Order of two Bloch levels at R in a tetragonal lattice with space group P4/mnc

A particle in the infinite continuum has H = −∇² + V, with

V = 0.4 C₁ + 0.2 C₂ + 0.3 C₃
C₁ = cos x cos y
C₂ = sin 2x sin y − sin x sin 2y
C₃ = cos 2x cos y cos z + cos x cos 2y cos z

The coordinates are the phases bᵢ·r of the cell's reciprocal basis, so ∇² = ∂x² + ∂y² + 1.5∂z², with energies in units of ħ²b₁²/2m. Reciprocal vectors G = (h, j, l) have integer entries, and |G|² = h² + j² + 1.5l².

At Bloch vector k = (1/2, 0, 1/2), sector A is odd under (x, y, z) → (x + π, −y + π, z + π) and (−x, −y, −z). Sector B is even under (−x, −y, −z), and odd under (x + π, −y + π, z + π). Bound their lowest levels, E_A and E_B, and Δ = E_B − E_A.

Bounds are rounded outwards (lower ones down, upper ones up), and each term in a sum's upper bound is rounded up. Percentages, and bounds on Δ for this V, come from the printed numbers.

Term by term V ≥ −(0.4×1 + 0.2×2 + 0.3×2) = −1.4, and subdividing the cell proves V ≥ v = −0.62.

Sector A has symmetrized waves of kinetic energy 0.625, 1.625, 1.625, …, of which 14 are needed.

function | kinetic energy t | mean square
f₁ = sin(x/2 + z/2) | 0.625 | 1/2
f₂ = sin(x/2 − z/2) cos y | 1.625 | 1/4
f₃ = sin(3x/2 + z/2) cos y | 3.625 | 1/4
f₄ = cos(3x/2 − z/2) sin y | 3.625 | 1/4
f₅ = sin(x/2 + z/2) cos 2y | 4.625 | 1/4
f₆ = cos(x/2 − z/2) sin 2y | 4.625 | 1/4
f₇ = cos(3x/2 + z/2) sin 2y | 6.625 | 1/4
f₈ = sin(3x/2 − z/2) cos 2y | 6.625 | 1/4
f₉ = sin(3x/2 − 3z/2) cos y | 6.625 | 1/4
f₁₀ = cos(5x/2 + z/2) sin y | 7.625 | 1/4
f₁₁ = sin(5x/2 − z/2) cos y | 7.625 | 1/4
f₁₂ = sin(x/2 − 3z/2) cos 2y | 7.625 | 1/4
f₁₃ = sin(3x/2 + 3z/2) cos 2y | 9.625 | 1/4
f₁₄ = sin(5x/2 + 3z/2) cos y | 10.625 | 1/4

C₁f₁ = −(1/2) f₂ + (1/2) f₃
C₂f₁ = (1/2) f₄ − (1/2) f₆ + (1/2) f₇ − (1/2) f₁₀
C₃f₁ = −(1/4) f₃ − (1/4) f₅ + (1/4) f₈ − (1/4) f₉ + (1/4) f₁₁ − (1/4) f₁₂ + (1/4) f₁₃ + (1/4) f₁₄
Vf₁ = −0.2 f₂ + 0.125 f₃ + 0.1 f₄ − 0.075 f₅ − 0.1 f₆ + 0.1 f₇ + 0.075 f₈ − 0.075 f₉ − 0.1 f₁₀ + 0.075 f₁₁ − 0.075 f₁₂ + 0.075 f₁₃ + 0.075 f₁₄

So f₁ has energy θ = 0.625, and squared couplings (after normalization) w₂ = 0.2²/2 = 0.02, w₃ = 0.125²/2 = 0.0078125, w₄ = 0.1²/2 = 0.005, w₅ = 0.075²/2 = 0.0028125, w₆ = 0.1²/2 = 0.005, w₇ = 0.1²/2 = 0.005, w₈ = 0.075²/2 = 0.0028125, w₉ = 0.075²/2 = 0.0028125, w₁₀ = 0.1²/2 = 0.005, w₁₁ = 0.075²/2 = 0.0028125, w₁₂ = 0.075²/2 = 0.0028125, w₁₃ = 0.075²/2 = 0.0028125 and w₁₄ = 0.075²/2 = 0.0028125. Orthogonal to f₁, H ≥ t + v ≥ 1.625 − 0.62 = 1.005. By the Schur complement, any E below 1.005 with Σ w/(t + v − E) ≤ θ − E is a lower bound. At E = 0.567 the sum is 0.02/0.438 + 0.0128125/2.438 + 0.0078125/3.438 + 0.010625/5.438 + 0.010625/6.438 + 0.0028125/8.438 + 0.0028125/9.438 ≤ 0.0457 + 0.0053 + 0.0023 + 0.0020 + 0.0017 + 0.0004 + 0.0003 = 0.0577, and θ − E = 0.058, so E_A ≥ 0.567. Temple's inequality, with variance Σw = 0.0675 and the second level at least 1.005, gives 0.625 − 0.0675/0.38 ≥ 0.447. V averages −0.0375 in f₂, so f₁ + u f₂ has energy (0.625 − 0.2 u + 0.79375 u²)/(1 + 0.5 u²), and u = 0.2 gives E_A ≤ 0.605.

Sector B starts at t = 0.625, 1.625, 1.625, …, of which 14 are needed.

function | t | mean square
g₁ = cos(x/2 + z/2) | 0.625 | 1/2
g₂ = cos(x/2 − z/2) cos y | 1.625 | 1/4
g₃ = cos(3x/2 + z/2) cos y | 3.625 | 1/4
g₄ = sin(3x/2 − z/2) sin y | 3.625 | 1/4
g₅ = cos(x/2 + z/2) cos 2y | 4.625 | 1/4
g₆ = sin(x/2 − z/2) sin 2y | 4.625 | 1/4
g₇ = sin(3x/2 + z/2) sin 2y | 6.625 | 1/4
g₈ = cos(3x/2 − z/2) cos 2y | 6.625 | 1/4
g₉ = cos(3x/2 − 3z/2) cos y | 6.625 | 1/4
g₁₀ = sin(5x/2 + z/2) sin y | 7.625 | 1/4
g₁₁ = cos(5x/2 − z/2) cos y | 7.625 | 1/4
g₁₂ = cos(x/2 − 3z/2) cos 2y | 7.625 | 1/4
g₁₃ = cos(3x/2 + 3z/2) cos 2y | 9.625 | 1/4
g₁₄ = cos(5x/2 + 3z/2) cos y | 10.625 | 1/4

C₁g₁ = (1/2) g₂ + (1/2) g₃
C₂g₁ = (1/2) g₄ − (1/2) g₆ − (1/2) g₇ + (1/2) g₁₀
C₃g₁ = (1/4) g₃ + (1/4) g₅ + (1/4) g₈ + (1/4) g₉ + (1/4) g₁₁ + (1/4) g₁₂ + (1/4) g₁₃ + (1/4) g₁₄
Vg₁ = 0.2 g₂ + 0.275 g₃ + 0.1 g₄ + 0.075 g₅ − 0.1 g₆ − 0.1 g₇ + 0.075 g₈ + 0.075 g₉ + 0.1 g₁₀ + 0.075 g₁₁ + 0.075 g₁₂ + 0.075 g₁₃ + 0.075 g₁₄

Here θ = 0.625, and w₂ = 0.2²/2 = 0.02, w₃ = 0.275²/2 = 0.0378125, w₄ = 0.1²/2 = 0.005, w₅ = 0.075²/2 = 0.0028125, w₆ = 0.1²/2 = 0.005, w₇ = 0.1²/2 = 0.005, w₈ = 0.075²/2 = 0.0028125, w₉ = 0.075²/2 = 0.0028125, w₁₀ = 0.1²/2 = 0.005, w₁₁ = 0.075²/2 = 0.0028125, w₁₂ = 0.075²/2 = 0.0028125, w₁₃ = 0.075²/2 = 0.0028125 and w₁₄ = 0.075²/2 = 0.0028125. E must stay below 1.625 − 0.62 = 1.005. At E = 0.556 the sum is 0.02/0.449 + 0.0428125/2.449 + 0.0078125/3.449 + 0.010625/5.449 + 0.010625/6.449 + 0.0028125/8.449 + 0.0028125/9.449 ≤ 0.0446 + 0.0175 + 0.0023 + 0.0020 + 0.0017 + 0.0004 + 0.0003 = 0.0688, and θ − E = 0.069, so E_B ≥ 0.556. Temple's inequality, with variance Σw = 0.0975, gives 0.625 − 0.0975/0.38 ≥ 0.368. V averages 0.0375 in g₂, so g₁ + u g₂ has energy (0.625 + 0.2 u + 0.83125 u²)/(1 + 0.5 u²), and u = −0.19 gives E_B ≤ 0.607.

So far −0.049 ≤ Δ ≤ 0.04, which leaves the order open. Now let P project on a sector's n functions of least kinetic energy, listed above or not. Ritz's upper bound ignores the rest. Schur's lower bound keeps the couplings to them, but lowers V to −0.62 among them. Aronszajn's lowers W = V + 0.62 ≥ 0 to WP(PWP)⁻¹PW, and also bounds the second level, which Temple's inequality needs.

sector | n | Ritz (upper) | Schur | Aronszajn | Temple | (upper − best lower)/splitting | time
A | 1 | 0.625 | 0.567 | 0.571 | 0.447 | 857% | 6 ms
A | 3 | 0.605 | 0.591 | 0.591 | 0.547 | 222% | 4 ms
A | 7 | 0.5998 | 0.5923 | 0.5924 | 0.5587 | 117% | 5 ms
A | 17 | 0.5952 | 0.5929 | 0.5930 | 0.5782 | 35% | 8 ms
A | 41 | 0.5931696 | 0.5931597 | 0.5931598 | 0.5930216 | 0.16% | 13 ms
A | 91 | 0.59316049 | 0.59316016 | 0.59316016 | 0.59315266 | 0.0052% | 36 ms
A | 202 | 0.59316018 | 0.59316017 | 0.59316017 | 0.59316017 | 0.00016% | 0.1 s
B | 1 | 0.625 | 0.556 | 0.562 | 0.368 | 999% | 4 ms
B | 3 | 0.607 | 0.582 | 0.583 | 0.527 | 381% | 5 ms
B | 7 | 0.5922 | 0.5862 | 0.5863 | 0.5594 | 94% | 5 ms
B | 17 | 0.5890 | 0.5866 | 0.5866 | 0.5725 | 38% | 7 ms
B | 41 | 0.586868 | 0.586854 | 0.586855 | 0.586679 | 0.21% | 11 ms
B | 91 | 0.58685579 | 0.58685554 | 0.58685554 | 0.58685012 | 0.0040% | 30 ms
B | 202 | 0.58685556 | 0.58685555 | 0.58685555 | 0.58685554 | 0.00016% | 0.1 s

Hence −0.00630463 ≤ Δ ≤ −0.00630461, and B is lower. Among all the levels at this k (uncertified), E_A is shared by bands 3 and 4 and E_B is shared by bands 1 and 2.

First-order perturbation theory gives Δ = 0, missing the splitting. Second order gives 0.625 − 0.02/1 − 0.0128125/3 − 0.0078125/4 − 0.010625/6 − 0.010625/7 − 0.0028125/9 − 0.0028125/10 ≈ 0.59489 for A, which is provably too high, by about 27% of |Δ|. For B it gives 0.625 − 0.02/1 − 0.0428125/3 − 0.0078125/4 − 0.010625/6 − 0.010625/7 − 0.0028125/9 − 0.0028125/10 ≈ 0.58489, which is provably too low, by about 31% of |Δ|.

With λV in place of V, the two unrounded second-order sums predict Δ ≈ −0.01 λ².

λ | predicted | certified Δ
−1 | −0.0100 | [−0.0142, −0.0141]
0.25 | −0.000625 | [−0.000564, −0.000563]
0.5 | −0.00250 | [−0.00202, −0.00201]
1 | −0.0100 | [−0.00631, −0.00630]
2 | −0.0400 | [−0.0144, −0.0143]
4 | −0.160 | [−0.0159, −0.0158]